Ternary alloy on the lattice of corner-sharing octahedra: how to share the energy among clusters

The infinite lattice of corner-sharing octahedra consists of the integer points (x, y, z) with exactly one odd coordinate, with metric R² = x² + y² + z². Each site holds an atom X, Y or Z. An X or Y has the energy −μ, and a pair of them has V, labelled by its symmetry class and species. Z has no energy.

class | R² | example | pairs per site
1 | 2 | (1,0,0) to (0,1,0) | 4

Bound the ground-state energy per site, E₀, for (V₁_XX, V₁_YY, V₁_XY, μ_X, μ_Y) = (5, 3, 1, 8, 14), (3, 3, 1, 6, 1) and (5, 4, −5, 5, 1).

With θ and P the fractions of sites and of ordered pairs that hold those species, the energy per site is E = 4V₁_XX P₁_XX + 4V₁_YY P₁_YY + 8V₁_XY P₁_XY − μ_X θ_X − μ_Y θ_Y. If a cluster's energy ε averages to E over its symmetry images, then E₀ ≥ min ε. Equal shares divide each coefficient by the number of such terms in the cluster. Optimized shares, from a linear program, move weight between terms that are congruent under the lattice's symmetries. Consistent marginals also allow differences of congruent products that are not in H, which average to zero too. Every bound is checked exactly on all states. The clusters need not be nested, and a site's letter also stands for its value.

sites | cluster | terms in θ_X, θ_Y, P₁_XX, P₁_YY, P₁_XY | states up to symmetry
4 | a (1,0,0), b (0,1,0), c (2,1,0), d (1,2,0) | 4, 4, 4, 4, 8 | 21
6 | a (0,0,−1), b (0,−1,0), c (−1,0,0), d (1,0,0), e (0,1,0), f (0,0,1) | 6, 6, 12, 12, 24 | 56
8 | a (1,0,0), b (0,1,0), c (2,1,0), d (1,2,0), e (0,0,1), f (2,0,1), g (0,2,1), k (2,2,1) | 8, 8, 12, 12, 24 | 954

The 4-site cluster can be checked by hand. The table below lists its states up to symmetry, with their sums of the terms in θ_X, θ_Y, P₁_XX, P₁_YY, P₁_XY, and their energies.
For (5, 3, 1, 8, 14), equal shares for (θ_X, θ_Y, P₁_XX, P₁_YY, P₁_XY) are (−2, −7/2, 5, 3, 1), which gives ε₁ ≥ −7.
For (3, 3, 1, 6, 1), equal shares are (−3/2, −1/4, 3, 3, 1), which gives ε₂ ≥ −3.
For (5, 4, −5, 5, 1), equal shares are (−5/4, −1/4, 5, 4, −5), which gives ε₃ ≥ −23.

abcd | sums of its terms | 2ε₁ | 4ε₂ | 4ε₃
ZZZZ | 0, 0, 0, 0, 0 | 0 | 0 | 0
ZZZX | 1, 0, 0, 0, 0 | −4 | −6 | −5
ZZZY | 0, 1, 0, 0, 0 | −7 | −1 | −1
ZZXX | 2, 0, 1, 0, 0 | 2 | 0 | 10
ZZXY | 1, 1, 0, 0, 1 | −9 | −3 | −26
ZZYY | 0, 2, 0, 1, 0 | −8 | 10 | 14
ZXXZ | 2, 0, 0, 0, 0 | −8 | −12 | −10
ZXXX | 3, 0, 2, 0, 0 | 8 | 6 | 25
ZXXY | 2, 1, 0, 0, 2 | −11 | −5 | −51
ZXYZ | 1, 1, 0, 0, 0 | −11 | −7 | −6
ZXYX | 2, 1, 1, 0, 1 | −3 | 3 | −11
ZXYY | 1, 2, 0, 1, 1 | −10 | 8 | −11
ZYYZ | 0, 2, 0, 0, 0 | −14 | −2 | −2
ZYYX | 1, 2, 0, 0, 2 | −14 | 0 | −47
ZYYY | 0, 3, 0, 2, 0 | −9 | 21 | 29
XXXX | 4, 0, 4, 0, 0 | 24 | 24 | 60
XXXY | 3, 1, 2, 0, 2 | 5 | 13 | −16
XXYY | 2, 2, 1, 1, 2 | −2 | 18 | −16
XYYX | 2, 2, 0, 0, 4 | −14 | 2 | −92
XYYY | 1, 3, 0, 2, 2 | −9 | 23 | −16
YYYY | 0, 4, 0, 4, 0 | −4 | 44 | 60

For (5, 3, 1, 8, 14), take species Y at (1,0,0); species X at (0,0,1); otherwise species Z, with periods (2,0,0), (0,2,0), (0,0,2) (3-site cell). Its moments (θ_X, θ_Y, P₁_XX, P₁_YY, P₁_XY) are (1/3, 1/3, 0, 0, 1/6), so E₀ ≤ −6. The table gives a lowest state of each cluster under equal shares, and its lower bounds. Gaps, in brackets, are relative to the ordering energy (a uniformly random configuration’s energy minus this one’s), −26/9 + 6 = 28/9. Consistent marginals gain nothing over optimized shares on these clusters. An entry “same” repeats the bound to its left.

sites | lowest state | equal | optimized
4 | ZYYZ | −7 (32%) | same
6 | ZXYYXZ | −6 | same
8 | ZXXZYYYY | −23/3 (54%) | −6

So E₀ = −6. On 8 sites equal shares pick ZXXZYYYY, which, averaged over the cluster's symmetries, gives ⟨aʸ⟩ = 0 but ⟨eʸ⟩ = 1 (aˣ is 1 if a holds X, and otherwise 0), although these are congruent.

For (3, 3, 1, 6, 1), take species X where x ≡ 1 mod 2; otherwise species Z (3-site cell). Its moments are (1/3, 0, 0, 0, 0), so E₀ ≤ −2. Gaps, in brackets, are relative to the ordering energy, 11/9 + 2 = 29/9. Consistent marginals gain nothing over optimized shares on these clusters.

sites | lowest state | equal | optimized
4 | ZXXZ | −3 (31%) | same
6 | ZZXXZZ | −2 | same
8 | ZZZZXXXX | −3 (31%) | −2

So E₀ = −2. On 8 sites equal shares pick ZZZZXXXX, which gives ⟨aˣ⟩ = 0 but ⟨eˣ⟩ = 1.

For (5, 4, −5, 5, 1), take species X where x ≡ 1 mod 2; otherwise species Y (3-site cell). Its moments are (1/3, 2/3, 0, 1/3, 1/3), so E₀ ≤ −31/3. Gaps, in brackets, are relative to the ordering energy, −22/9 + 31/3 = 71/9. Consistent marginals gain nothing over optimized shares on these clusters.

sites | lowest state | equal | optimized
4 | XYYX | −23 (161%) | same
6 | XXYYXX | −31/3 | same
8 | YYYYXXXX | −11 (8.5%) | −31/3

So E₀ = −31/3. On 8 sites equal shares pick YYYYXXXX, which gives ⟨aʸeˣ⟩ = 1 but ⟨aˣeʸ⟩ = 0.

The linear programs for the two largest clusters took 0.04 s on 6 sites and 0.4 s on 8 sites.